Onsager's bound for 70 ions in a round harmonic trap

70 classical point ions move in three dimensions: 50 of kind A (charge q = 1, stiffness s = 1) and 20 of kind B (charge q = 3, stiffness s = 6). A pair at distance r has the energy qq′/r, and the trap gives each particle qsρ²/2, where ρ is its distance from the centre. Enclose the lowest energy E₀.

Bounds are rounded outwards (lower ones down, upper ones up). Percentage gaps come from the printed bounds.

Onsager's idea is to smear each charge over a ball of radius a. By Newton's theorem that can only lower the repulsions, and it adds the self-energy 3q²/(5a). The result is a charged fluid, whose energy is convex in its density, so it can't lie below the fluid's equilibrium.

The fluid. A layer that encloses the charge y balances at ρ³ = y/s, and adds (3/2)(sy²)^(1/3) per unit charge, whose integral is 0.9(sy⁵)^(1/3). Stiffer kinds lie inside, with empty gaps between them.
kind | y | ρ | energy
B | 0 to 60 | 0 to 2.154 | 1503.87
A | 60 to 110 | 3.915 to 4.791 | 1445.20
The total is 2949.07.

Smearing also raises a particle's trap energy by (3/10)qsa². The two costs are least at a³ = q/s, when the ball has the fluid's density, and then total 0.9q²/a. The table uses the unrounded a.
kind | a | cost each | cost in all
A | 1 | 0.9 | 45.00
B | 0.7937 | 10.20536 | 204.11
Subtracting 249.11 gives E₀ ≥ 2699.96.

The best of 218 numerical descents gives 2699.96 ≤ E₀ ≤ 2709.75. Its particles lie at these ρ:
kind | fluid | crystal | 2a | median distance to the nearest particle of any kind
A | 3.91–4.79 | 50 at 4.32–4.33 | 2.00 | 2.17
B | 0.00–2.15 | 1 at 0.0002, 19 at 1.58–1.60 | 1.59 | 1.24

Overlapping balls account for 8.7% of the gap (uncertified, from unrounded values): 55 BB pairs within 1.59, the closest at 1.22. The rest is the smeared crystal's energy above the fluid's. Relative to the correlation energy, 239.3, by which the crystal undercuts the 2949.07 of the fluid, the gap is 4.1%. Other shapes, each at its best size, do no better:
smearing | lower bound | gap
hollow spheres | 2687.5 | 9.3%
Gaussian clouds | 2691.5 | 7.6%
balls of one radius, 0.825 | 2698.0 | 4.9%

By the virial theorem the trap holds a third of E₀, so in any ground state its energy is between 899.98 and 903.25.